Casimir bounds for a Heisenberg magnet in a field on an infinite decorated chain of five sites per cell

Site i has spin sᵢ and spin vector Sᵢ (ħ = 1). H is the sum of h over all shifts of the site numbers by multiples of 5. Enclose the ground-state energy per cell, e₀, for
  (a) h = S₁·S₃ + S₁·S₅ + 2S₂·S₄ + 2S₃·S₄ + S₄·S₅ + S₅·S₆ − 6(S₁ᶻ + S₂ᶻ + S₃ᶻ + S₄ᶻ + S₅ᶻ), with spin 1 on sites 1 and 5; 3/2 on sites 2 and 3; 2 on site 4
  (b) h = S₁·S₃ + S₁·S₅ + 4S₂·S₄ + S₃·S₄ + 4S₄·S₅ + S₅·S₆ − 4(S₁ᶻ + S₂ᶻ + S₃ᶻ + S₄ᶻ + S₅ᶻ), with all spins 1

Bounds are rounded outwards (lower ones down, upper ones up). Percentages come from the rounded numbers as printed.

(a) Giving each term its own lowest eigenvalue, e₀ ≥ −139/2. Larger blocks can do better, and the addition of angular momenta solves some of them. Translates of a term count as the same term.

If the spins of two groups of sites add up to p ≥ q, the scalar product of their spin vectors is at least −q(p + 1). Two groups of sites whose spins add up to p and q have, at total spin S, a scalar product of at least [S(S+1) − p(p+1) − q(q+1)]/2. When a block's field μ equals one of its allowed values of S, S(S+1)/2 − μS is least there. Allowing single bonds to take shares of the field, write h as the sum of the left sides in
  3(−S₂ᶻ) ≥ −9/2
  (1/2)(−S₃ᶻ) ≥ −3/4
  (5/2)(−S₅ᶻ) ≥ −5/2
  (1/2)[S₆·S₅ − (S₅ + S₆)ᶻ] ≥ (1/2)[(2 − 2·2)/2 − 1] = −1
  (1/2)[S₆·S₅ − 2(S₅ + S₆)ᶻ] ≥ (1/2)[(6 − 2·2)/2 − 4] = −3/2
  S₁·S₃ − (5/2)(S₁ + S₃)ᶻ ≥ (35/4 − 2 − 15/4)/2 − 25/4 = −19/4
  S₁·S₅ − 2(S₁ + S₅)ᶻ ≥ (6 − 2·2)/2 − 4 = −3
  2[S₂·S₄ − (3/2)(S₂ + S₄)ᶻ] ≥ 2[(15/4 − 15/4 − 6)/2 − 9/4] = −21/2
  2[S₃·S₄ − (3/2)(S₃ + S₄)ᶻ] ≥ −21/2
  S₄·S₅ ≥ −1·3 = −3
The shared terms add up: −3 − 2·(3/2) = −6 for S₂ᶻ; −1/2 − 1·(5/2) − 2·(3/2) = −6 for S₃ᶻ; −5/2 − 1/2 − (1/2)·2 − 1·2 = −6 for S₅ᶻ; 1/2 + 1/2 = 1 for S₅·S₆; −1/2 − (1/2)·2 − 1·(5/2) − 1·2 = −6 for S₁ᶻ; −2·(3/2) − 2·(3/2) = −6 for S₄ᶻ. So e₀ ≥ −42.

Allowing stars (a site with some of its neighbours), write h as the sum of the left sides in
  (3/4)(−S₂ᶻ) ≥ −9/8
  (3/4)[S₆·S₅ − 2(S₅ + S₆)ᶻ] ≥ (3/4)[(6 − 2·2)/2 − 4] = −9/4
  S₁·S₃ − (3/2)(S₁ + S₃)ᶻ ≥ (15/4 − 2 − 15/4)/2 − 9/4 = −13/4
  (3/4)[S₁·S₅ − 2(S₁ + S₅)ᶻ] ≥ −9/4
  (3/4)[S₄·(S₂ + S₃) − 2(S₂ + S₃ + S₄)ᶻ] ≥ (3/4)[(6 − 6 − 12)/2 − 4] = −15/2
  (3/4)[S₄·(S₂ + S₃) − 3(S₂ + S₃ + S₄)ᶻ] ≥ (3/4)[(12 − 6 − 12)/2 − 9] = −9
  (1/4)[S₄·(S₂ + S₅) − (5/2)(S₂ + S₄ + S₅)ᶻ] ≥ (1/4)[(35/4 − 6 − 35/4)/2 − 25/4] = −37/16
  (1/4)[S₄·(S₂ + S₅) − (7/2)(S₂ + S₄ + S₅)ᶻ] ≥ (1/4)[(63/4 − 6 − 35/4)/2 − 49/4] = −47/16
  (1/2)[S₄·(S₃ + S₅) − (3/2)(S₃ + S₄ + S₅)ᶻ] ≥ (1/2)[(15/4 − 6 − 35/4)/2 − 9/4] = −31/8
  (1/4)[S₅·(S₁ + S₆) − 3(S₁ + S₅ + S₆)ᶻ] ≥ (1/4)[(12 − 2 − 6)/2 − 9] = −7/4
Here −3/4 − (3/4)·2 − (3/4)·3 − (1/4)·(5/2) − (1/4)·(7/2) = −6 for S₂ᶻ; 3/4 + 1/4 = 1 for S₅·S₆, S₁·S₅; −(3/4)·2 − 1·(3/2) − (3/4)·2 − (1/4)·6 = −6 for S₁ᶻ; −(3/4)·2 − (3/4)·2 − (1/4)·(5/2) − (1/4)·(7/2) − (1/2)·(3/2) − (1/4)·3 = −6 for S₅ᶻ; −1·(3/2) − (3/4)·2 − (3/4)·3 − (1/2)·(3/2) = −6 for S₃ᶻ; 3/4 + 3/4 + 1/4 + 1/4 = 2 for S₂·S₄; 3/4 + 3/4 + 1/2 = 2 for S₃·S₄; −(3/4)·2 − (3/4)·3 − (1/4)·(5/2) − (1/4)·(7/2) − (1/2)·(3/2) = −6 for S₄ᶻ; 1/4 + 1/4 + 1/2 = 1 for S₄·S₅. So e₀ ≥ −145/4 = −36.25. Allowing bipartite blocks (two groups with every bond between them) gains nothing.

For an upper bound, take the state, repeated every five sites, with
  S₂ + S₃ + S₅ (spin 4) and S₄ coupled to spin 3 up, with scalar product −7 and ⟨S₂ᶻ⟩ = ⟨S₃ᶻ⟩ = 39/32, ⟨S₄ᶻ⟩ = −1/4, ⟨S₅ᶻ⟩ = 13/16
  S₁ᶻ = 1
In a group of sites at its largest spin p, Sᵢ acts as sᵢ/p times the group's spin, and an inner bond gives sᵢsⱼ. The moments follow from a rule: if spins p and q are coupled to total spin S with Sᶻ = S, the first has the mean z component [S(S+1) + p(p+1) − q(q+1)]/(2S + 2). A bond between separate factors of the state gives ⟨Sᵢᶻ⟩⟨Sⱼᶻ⟩. This gives ⟨h⟩ = 39/32 + 13/16 + 2·(−21/8) + 2·(−21/8) − 7/4 + 13/16 − 6·4 = −1069/32 ≤ −33.4062.

Hence −36.25 ≤ e₀ ≤ −33.4062, a gap of 8.5% of the trial energy's depth below the spectrum's mean (at 0).

(b) Term by term, e₀ ≥ −44.

Allowing single bonds to take shares of the field, write h as the sum of the left sides in
  3(−S₂ᶻ) ≥ −3
  −S₃ᶻ ≥ −1
  S₆·S₅ − (S₅ + S₆)ᶻ ≥ (2 − 2·2)/2 − 1 = −2
  S₁·S₃ − 2(S₁ + S₃)ᶻ ≥ −3
  S₁·S₅ − (S₁ + S₅)ᶻ ≥ −2
  3S₂·S₄ ≥ −3·1·2 = −6
  S₂·S₄ − (S₂ + S₄)ᶻ ≥ −2
  S₃·S₄ − (S₃ + S₄)ᶻ ≥ −2
  2S₄·S₅ ≥ −2·1·2 = −4
  2[S₄·S₅ − (S₄ + S₅)ᶻ] ≥ 2[(2 − 2·2)/2 − 1] = −4
Here −3 − 1 = −4 for S₂ᶻ; −1 − 1·2 − 1 = −4 for S₃ᶻ, S₁ᶻ; −1 − 1 − 2 = −4 for S₅ᶻ, S₄ᶻ; 3 + 1 = 4 for S₂·S₄; 2 + 2 = 4 for S₄·S₅. So e₀ ≥ −29.

Allowing stars, write h as the sum of the left sides in
  S₁·S₃ − 2(S₁ + S₃)ᶻ ≥ −3
  (1/2)[S₄·(S₂ + S₃) − 2(S₂ + S₃ + S₄)ᶻ] ≥ (1/2)[(6 − 2 − 6)/2 − 4] = −5/2
  2S₄·(S₂ + S₅) ≥ −2·1·3 = −6
  S₄·(S₂ + S₅) − 2(S₂ + S₄ + S₅)ᶻ ≥ (6 − 2 − 6)/2 − 4 = −5
  (1/6)S₄·(S₂ + S₃ + S₅) ≥ −(1/6)·1·4 = −2/3
  (1/3)[S₄·(S₂ + S₃ + S₅) − 3(S₂ + S₃ + S₄ + S₅)ᶻ] ≥ (1/3)[(12 − 2 − 12)/2 − 9] = −10/3
  (1/2)[S₅·(S₁ + S₆) − 2(S₁ + S₅ + S₆)ᶻ] ≥ −5/2
  (1/2)S₅·(S₁ + S₄ + S₆) ≥ −(1/2)·1·4 = −2
Here −1·2 − (1/2)·4 = −4 for S₁ᶻ; −1·2 − (1/2)·2 − (1/3)·3 = −4 for S₃ᶻ; 1/2 + 2 + 1 + 1/6 + 1/3 = 4 for S₂·S₄; 1/2 + 1/6 + 1/3 = 1 for S₃·S₄; −(1/2)·2 − 1·2 − (1/3)·3 = −4 for S₄ᶻ, S₂ᶻ; 2 + 1 + 1/6 + 1/3 + 1/2 = 4 for S₄·S₅; −1·2 − (1/3)·3 − (1/2)·2 = −4 for S₅ᶻ; 1/2 + 1/2 = 1 for S₁·S₅, S₅·S₆. So e₀ ≥ −25. Allowing bipartite blocks gains nothing.

For an upper bound, take the state, repeated every five sites, with
  S₂ + S₅ (spin 2) and S₄ coupled to spin 1 up, with scalar product −3 and ⟨S₂ᶻ⟩ = ⟨S₅ᶻ⟩ = 3/4, ⟨S₄ᶻ⟩ = −1/2
  S₁ᶻ = S₃ᶻ = 1
This gives ⟨h⟩ = 1 + 3/4 + 4·(−3/2) − 1/2 + 4·(−3/2) + 3/4 − 4·3 = −22.

Hence −25 ≤ e₀ ≤ −22, a gap of 14% of the trial energy's depth below the spectrum's mean (at 0).